Does a stack of six dielectric layers reflect at every angle up to 90°?

An infinite stack of period 1 has thicknesses d = 0.1, 0.1, 0.1, 0.15, 0.05 and 0.5 and permittivities ε = 8, 2.5, 20, 16, 4 and 5. Let ν be the period over the vacuum wavelength, and λ = (2πν)². Light that has angle θ in vacuum obeys −(p u′)′ = λ w u, with p = 1 and w = ε − sin²θ for TE waves, or p = 1/ε and w = 1 − sin²θ/ε for TM waves. The first gap runs from ν₁ to ν₂. Is any frequency in it for both polarizations and all θ ≤ 90°?

Bounds are rounded outwards (lower ones down, upper ones up). Percentages come from the printed numbers.

As θ grows w falls, so by min–max every edge rises, and only ν₂ at 0° and ν₁ at 90° matter. At 0° the two polarizations have the same bands, so start there with TE. The edges are the two lowest antiperiodic eigenvalues λⱼ = 1/xⱼ, and by Hadamard's theorem the period's transfer matrix has (2 + tr T)/4 = Π(1 − λxⱼ). A layer with r = d/p, m = wd and φ² = λrm multiplies (u, pu′) by [[cos φ, r sin φ/φ], [−λm sin φ/φ, cos φ]]. The running product T is a power series with exact rational coefficients, shown here cut short and rounded:

through layer | r | m | T₁₁ | T₁₂ | T₂₁ | T₂₂
1 | 0.1 | 0.8 | 1 − 0.04λ + 0.00026667λ² | 0.1 − 0.0013333λ | −0.8λ + 0.010667λ² | 1 − 0.04λ + 0.00026667λ²
2 | 0.1 | 0.25 | 1 − 0.1325λ + 0.0021927λ² | 0.2 − 0.007λ | −1.05λ + 0.031708λ² | 1 − 0.0775λ + 0.0012302λ²
3 | 0.1 | 2 | 1 − 0.3375λ + 0.023780λ² | 0.3 − 0.038083λ | −3.05λ + 0.468375λ² | 1 − 0.5775λ + 0.037980λ²
4 | 0.15 | 2.4 | 1 − 0.975λ + 0.18764λ² | 0.45 − 0.18771λ | −5.45λ + 1.9714λ² | 1 − 1.4775λ + 0.28193λ²
5 | 0.05 | 0.2 | 1 − 1.2525λ + 0.29154λ² | 0.5 − 0.26392λ | −5.65λ + 2.1940λ² | 1 − 1.5725λ + 0.32701λ²
6 | 0.5 | 2.5 | 1 − 4.7025λ + 2.8250λ² | 1 − 1.4668λ | −8.15λ + 9.3773λ² | 1 − 3.4475λ + 2.2951λ²

The full, unrounded product has
(2 + tr T)/4 ≈ 1 − 2.0375 λ + 1.280029 λ² − 0.3192424 λ³ + 0.04249246 λ⁴ − 0.003506605 λ⁵ + …

The xⱼ are the Green's operator's eigenvalues, all positive, and Newton's identities give its traces sₙ = Σ xⱼⁿ:
s₁ = Σr Σm/4 = 1×8.15/4 = 2.0375
s₂ ≈ 2.0375 s₁ − 1.280029 × 2 ≈ 1.591348
s₃ ≈ 2.0375 s₂ − 1.280029 s₁ + 0.3192424 × 3 ≈ 1.592040
s₄ ≈ 2.0375 s₃ − 1.280029 s₂ + 0.3192424 s₁ − 0.04249246 × 4 ≈ 1.687296
s₅ ≈ 2.0375 s₄ − 1.280029 s₃ + 0.3192424 s₂ − 0.04249246 s₁ + 0.003506605 × 5 ≈ 1.838989

Since x₁ ≤ s₁, ν₁ ≥ 0.111 (Lyapunov, Krein). The ratio sₙ/sₙ₋₁ bounds x₁ from below, being a weighted mean of the xⱼ. Likewise the roots of (s₃ − xs₂)(s₅ − xs₄) = (s₄ − xs₃)² are Ritz values, and bound x₁ and x₂ from below. From these s₂ to s₅, x² − 1.59638x + 0.536777 ≈ 0, so x₁ ≥ 1.1149 and x₂ ≥ 0.481. Each leaves less of s₅ for the other: x₁⁵ + x₂⁵ ≤ s₅, with x₂ ≤ x₁, gives x₁ ≤ 1.1264 and x₂ ≤ 0.651. The exact traces confirm all four. Without rounding, in terms of ν = 1/(2π√x), and ending at other traces, against a true gap of about 0.06251 (uncertified, from the roots of 2 + tr T):

last trace | ν₁ | ν₂ | share of the gap proved
1 | ≥ 0.111 | ≥ 0.157 | none
2 | [0.141, 0.181] | ≥ 0.168 | none
3 | [0.147, 0.160] | ≥ 0.173 | 20.8%
4 | [0.1490, 0.1536] | [0.181, 0.359] | 43.8%
5 | [0.14996, 0.15073] | [0.197, 0.230] | 74.0%
6 | [0.150180, 0.150249] | [0.2090, 0.2151] | 94.0%
7 | [0.1502018, 0.1502072] | [0.21209, 0.21307] | 99.0%
8 | [0.1502035, 0.1502040] | [0.21261, 0.21277] | 99.8%
9 | [0.1502036, 0.1502037] | [0.212699, 0.212723] | 99.98%

For TM at 90°:

through layer | r | m | T₁₁ | T₁₂ | T₂₁ | T₂₂
1 | 0.8 | 0.0875 | 1 − 0.035λ + 0.00020417λ² | 0.8 − 0.0093333λ | −0.0875λ + 0.0010208λ² | 1 − 0.035λ + 0.00020417λ²
2 | 0.25 | 0.06 | 1 − 0.064375λ + 0.00078594λ² | 1.05 − 0.024708λ | −0.1475λ + 0.0039271λ² | 1 − 0.0905λ + 0.0011560λ²
3 | 2 | 0.095 | 1 − 0.454375λ + 0.025602λ² | 3.05 − 0.36879λ | −0.2425λ + 0.027064λ² | 1 − 0.28525λ + 0.016764λ²
4 | 2.4 | 0.140625 | 1 − 1.2051λ + 0.20471λ² | 5.45 − 1.7031λ | −0.383125λ + 0.13979λ² | 1 − 0.88291λ + 0.14563λ²
5 | 0.2 | 0.0375 | 1 − 1.2855λ + 0.23729λ² | 5.65 − 1.9003λ | −0.420625λ + 0.18647λ² | 1 − 1.0910λ + 0.21307λ²
6 | 2.5 | 0.4 | 1 − 2.8371λ + 1.5631λ² | 8.15 − 7.8696λ | −0.820625λ + 0.97765λ² | 1 − 3.8510λ + 1.9371λ²

The full, unrounded product has
(2 + tr T)/4 ≈ 1 − 1.6720234 λ + 0.87504782 λ² − 0.18272575 λ³ + 0.020418513 λ⁴ − 0.0014177048 λ⁵ + …

s₁ = Σr Σm/4 = 8.15×0.820625/4 = 1.6720234375
s₂ ≈ 1.6720234 s₁ − 0.87504782 × 2 ≈ 1.0455667
s₃ ≈ 1.6720234 s₂ − 0.87504782 s₁ + 0.18272575 × 3 ≈ 0.83328877
s₄ ≈ 1.6720234 s₃ − 0.87504782 s₂ + 0.18272575 s₁ − 0.020418513 × 4 ≈ 0.70220515
s₅ ≈ 1.6720234 s₄ − 0.87504782 s₃ + 0.18272575 s₂ − 0.020418513 s₁ + 0.0014177048 × 5 ≈ 0.60893617

From these s₂ to s₅, x² − 1.294023x + 0.3596994 ≈ 0, so x₁ ≥ 0.88975 and x₂ ≥ 0.404. Then x₁ ≤ 0.90234 and x₂ ≤ 0.553. The exact traces confirm all four. Without rounding, in terms of ν = 1/(2π√x), and ending at other traces, against a true gap of about 0.06269:

last trace | ν₁ | ν₂ | share of the gap proved
1 | ≥ 0.123 | ≥ 0.174 | none
2 | [0.157, 0.202] | ≥ 0.187 | none
3 | [0.164, 0.179] | ≥ 0.191 | 19.1%
4 | [0.1663, 0.1723] | [0.198, 0.404] | 41.0%
5 | [0.1675, 0.1688] | [0.214, 0.251] | 72.1%
6 | [0.16789, 0.16801] | [0.2266, 0.2334] | 93.5%
7 | [0.1679337, 0.1679429] | [0.2299, 0.2311] | 98.8%
8 | [0.1679367, 0.1679375] | [0.23052, 0.23069] | 99.8%
9 | [0.1679370, 0.1679371] | [0.230610, 0.230635] | 99.97%

So ν₁ at 90° lies in [0.1679370, 0.1679371] for TM, and nine traces likewise put it in [0.15727, 0.15728] for TE, against [0.212699, 0.212723] for ν₂ at 0°. Hence 0.1679371 < ν < 0.212699 is in the gap throughout, which is 72% of the gap proved at 0°.